¹¹⁵Ba in the d5/2–g7/2 shell model with a contact force

¹¹⁵Ba is modelled as six protons and nine neutrons outside an inert ¹⁰⁰Sn core, in the finite basis of the orbits 1d5/2 and 0g7/2 at ε = 0 and 0.2 MeV. They interact only through the contact force −C b³ δ(r₁ − r₂), for oscillator orbitals of length b, with C = 100 MeV for pairs of isospin 0 and 80 MeV for isospin 1. Bound the ground-state energy E, the lowest of 425,199 levels.

Bounds are rounded outwards (lower ones down, upper ones up). Gaps come from the printed numbers, and each set of other percentages is rounded to sum to 100%, counting any unlisted rest.

Diagonal elements of the interaction V, in MeV:
d5/2–d5/2, J = 0…5: −2.80, −1.90, −0.64, −1.07, −0.27, −1.67
d5/2–g7/2, J = 1…6: −2.69, −0.98, −0.65, −0.67, −0.28, −0.85 (T = 0) and 0, −0.10, 0, −0.22, 0, −0.59 (T = 1)
g7/2–g7/2, J = 0…7: −3.06, −2.01, −0.73, −0.94, −0.36, −0.90, −0.18, −1.56
Between J = 0 pairs in d5/2, g7/2, V ≈ [−2.80, −1.45; −1.45, −3.06].

Average over all determinants of protons (d5/2)⁶, neutrons (d5/2)⁶ (g7/2)³. Pair counts times means of the unrounded V, isospin 0 then 1, are 21·(−1.49853) + 45·(−0.55945) for d5/2–d5/2, 9·(−0.78534) + 27·(−0.20943) for d5/2–g7/2 and 3·(−0.43751) for g7/2–g7/2. With Σε = 0.6, this centroid gives E ≤ −70.07.

H is the sum over 105 pairs of V + (ε₁ + ε₂)/14, whose lowest eigenvalues, with their (J, T), are at least −4.372 (0, 1), −3.466 (1, 0), −2.214 (1, 0) and −1.689 (5, 0). So E ≥ 105·(−4.372) ≥ −459.06. By Sasaki's bound one pair state holds at most (15 − 1)/2 = 7 pairs, so filling the multiplets gives E ≥ 21·(−4.372) + 21·(−3.466) + 21·(−2.214) + 42·(−1.689) ≥ −282.03.

Minimizing ⟨H⟩ over two-body density matrices that obey necessary conditions gives a lower bound. Coupled to good angular momentum, the matrix has 43 entries, with ⟨T²⟩ ≥ 15/4. D, Q and G require ⟨O†O⟩ ≥ 0 for O = aa, a†a† and a†a, and T1 and T2 require ⟨O†O + OO†⟩ ≥ 0 for a†a†a† and a†a†a, in blocks labelled by the rank and isospin of O. Where a row's optimum clearly violates a block not yet imposed, one is named. The last row gives up isospin averaging, to fix exactly Z = 6 valence protons.
conditions | blocks, largest size | E ≥ | gap | violated eigenvalue | time
D | 14, 3 | −459.00 | 9721% | G(1, 0): −7.5 | 20 ms
DQ | 28, 3 | −355.12 | 7098% | G(1, 0): −5.2 | 40 ms
DG | 30, 4 | −85.58 | 292% | Q(0, 1): −0.11 | 40 ms
DQG | 44, 4 | −85.06 | 279% | T2(3/2, 1/2): −0.35 | 80 ms
+T1 | 63, 17 | −82.87 | 223% | T2(7/2, 1/2): −0.20 | 0.2 s
+T2 | 84, 49 | −77.62 | 91% | – | 0.8 s
+sharp Z | 88, 97 | −76.52 | 63% | – | 8 s
From above, Hartree–Fock (0.2 s) gives −70.75 and diagonalization (425,199 states, 51 s) gives −74.03. So −76.52 ≤ E ≤ −74.03 MeV, with the lower bound from the +sharp Z row, whose own certificate isn't printed. Gaps to that upper bound are shares of 3.96 MeV, the trial state's gain below the centroid.

In the trial state, the DQG certificate's squares make up its gap of 11.03 MeV (G 88%, Q 12%). Of its 16 G blocks, these matter most. Listed, from unrounded values, are the lowest eigenvalue at the DQ optimum, the MeV lost if the block is dropped, its squares' value in the trial state, and the main transitions in its leading square.
block | eigenvalue | loss | value | transitions
(3, 0) | −5.17 | 11 | 0.79 | 57% g7/2→g7/2, 39% d5/2→d5/2
(1, 0) | −5.17 | 10 | 0.84 | 90% d5/2→d5/2, 10% g7/2→g7/2
(1, 1) | −1.41 | 8.6 | 3.36 | 44% g7/2→g7/2, 30% d5/2→d5/2, 15% g7/2→d5/2
(5, 0) | −5.17 | 7.0 | 1.43 | 51% g7/2→g7/2, 27% g7/2→d5/2, 21% d5/2→g7/2
(6, 0) | −5.12 | 0.75 | 0.77 | 56% g7/2→d5/2, 44% d5/2→g7/2
(0, 1) | 2.30 | 0.68 | 0.59 | 62% d5/2→d5/2, 38% g7/2→g7/2
(2, 1) | −1.40 | 0.54 | 1.12 | 76% g7/2→g7/2, 22% d5/2→d5/2
(3, 1) | −1.41 | 0.046 | 0.16 | 71% g7/2→g7/2, 29% d5/2→d5/2

The orbits' occupations (uncertified), and the number of pairs in the fullest J = 0 isotriplet, with I the total spin:
optimum | d5/2 | g7/2 | pairs | ⟨I²⟩
DQ | 6.35 | 8.65 | 78.21 | −1817.6
DQG | 6.94 | 8.06 | 4.36 | 0.0
+T1 | 7.34 | 7.66 | 4.36 | 0.0
+T2 | 10.00 | 5.00 | 3.62 | 2.6
Hartree–Fock | 12.00 | 3.00 | 3.00 | 15.0
diagonalization | 10.53 | 4.47 | 3.40 | 15.8

With ⟨H⟩ ≤ −74.03 added, the last rung proves that the lowest state has, on average, 3.75 to 11.98 nucleons in d5/2 and 3.02 to 11.25 in g7/2.